Young-diagram inequalities for the SU(3) isosceles triangular tube

For each n ∈ ℤ, the sites aₙ, bₙ and cₙ have three states (colours), P swaps two sites, and

H = Σₙ [2 [P(aₙ, aₙ₊₁) + P(bₙ, bₙ₊₁) + P(cₙ, cₙ₊₁)] + 4 [P(aₙ, bₙ) + P(bₙ, cₙ)] + P(aₙ, cₙ)].

Bound the ground-state energy per cell, e, in exact rationals.

Bounds and percentage ranges are rounded outwards (lower ends down, upper ends up). The gap and percentages come from the printed bounds.

Averaged over n, let x = ⟨P(aₙ, aₙ₊₁) + P(cₙ, cₙ₊₁)⟩/2, y = ⟨P(bₙ, bₙ₊₁)⟩, z = ⟨P(aₙ, bₙ) + P(bₙ, cₙ)⟩/2 and u = ⟨P(aₙ, cₙ)⟩, so that e = 4x + 2y + 8z + u. A block here is two groups of sites, with one coupling inside each and one between them. The sum P(A) of all swaps in a group equals Σ(column − row) over the boxes of its Young diagram, which has at most three rows and is written by row lengths. The swaps across are P(A; B) = P(A ∪ B) − P(A) − P(B), and α⊗β → γ gives the diagrams of A, B and A ∪ B. A block's lowest level, averaged over its images under the lattice's symmetries, is a linear inequality on the means, and a linear program combines these.

Single bonds give x ≥ −1, y ≥ −1, z ≥ −1 and u ≥ −1, so e ≥ −4 − 2 − 8 − 1 = −15. Such blocks of three gain nothing in x, y, z and u alone.

Blocks of up to four sites:
- P(a₁, b₂; b₁, a₂) is least for [11]⊗[2] → [211], at −2 + 1 − 1 = −2, tied with [2]⊗[11] → [211] and [2]⊗[2] → [22], so x + y + 2z ≥ −2 (the last optimum had −4).
- P(a₁, c₂; c₁, a₂) is least for [11]⊗[2] → [211], at −2 + 1 − 1 = −2, tied with [2]⊗[11] → [211] and [2]⊗[2] → [22], so x + u ≥ −1 (was −2).
- 2P(a₁, c₁; b₁) − P(a₁, c₁) is least for [11]⊗[1] → [111], at 2(−3 + 1) − (−1) = −3, tied with [2]⊗[1] → [21], so 4z − u ≥ −3.
Then e = 2(x + y + 2z) + 2(x + u) + (4z − u) ≥ −4 − 2 − 3 = −9. An optimal point is x = 0, y = 0, z = −1, u = −1. Such blocks of five or six gain nothing in x, y, z and u alone.

All two-group blocks of up to six among seven consecutive sites (ordered a₁, b₁, c₁, a₂, …), with 10 unknowns, stay at −9.

From above, take products of antisymmetrized blocks. A swap is −1 inside one, and between blocks its mean is the chance of equal colours. Periods of 1, 2, 3 and 4 cells were searched.
- Single sites, repeated every two cells: give colour 1 to a₁, c₂, colour 2 to b₁, a₂ and colour 3 to c₁, b₂. Then x = 0, y = 0, z = 0 and u = 0, so e ≤ 0.
- Pairs, repeated every two cells: antisymmetrize b₁c₁ in colours {1, 2} and b₂c₂ in colours {2, 3}; give colour 1 to a₂ and colour 3 to a₁. Then x = (2×0 + 2×1/4)/4 = 1/8, y = 1/4, z = (2×0 − 2×1)/4 = −1/2 and u = 0, so e ≤ −3.
- Up to three sites, repeated every cell: antisymmetrize a₁b₁c₁ in a singlet. Then x = 1/3, y = 1/3, z = −1 and u = −1, so e ≤ −7.

Numerically, weighted clusters of 9 sites certify e ≥ −8.006 (3 s for the best cluster tried), and a matrix-product state of bond dimension 32 certifies e ≤ −7.926 (6 s). The gap between the rational bounds −9 and −7 is 2.00, about 15% of the best upper bound's depth below the infinite-temperature energy of 5. By the numerical bounds, the rational lower bound's own error is 49 to 54% of that gap.

The matrix-product state has x = −0.0176, y = 0.1799, z = −0.9246 and u = −0.8188 (uncertified). Its excess over −9 is the sum of each inequality's slack times its multiplier:

inequality | slack | multiplier | product
x + y + 2z ≥ −2 | 0.3131 | 2 | 0.6262
x + u ≥ −1 | 0.1636 | 2 | 0.3272
4z − u ≥ −3 | 0.1204 | 1 | 0.1204

These products, from the rounded means, add up to 1.0738.

With coupling J on the u bonds, e = 4x + 2y + 8z + Ju. Other blocks then matter too:
- P(a₁, b₂, a₃; a₂) is least for [21]⊗[1] → [211], at −2 − 0 = −2, so 2x + z ≥ −2.
- P(a₁, b₂, c₂, a₃; a₂) is least for [22]⊗[1] → [221], at −2 − 0 = −2, tied with [31]⊗[1] → [311], so 2x + z + u ≥ −2.

J | optimal x, y, z, u | e ≥
0 to 1/4 | −5/8, 1/8, −3/4, 0 | −33/4
1/4 to 16 | 0, 0, −1, −1 | −8 − J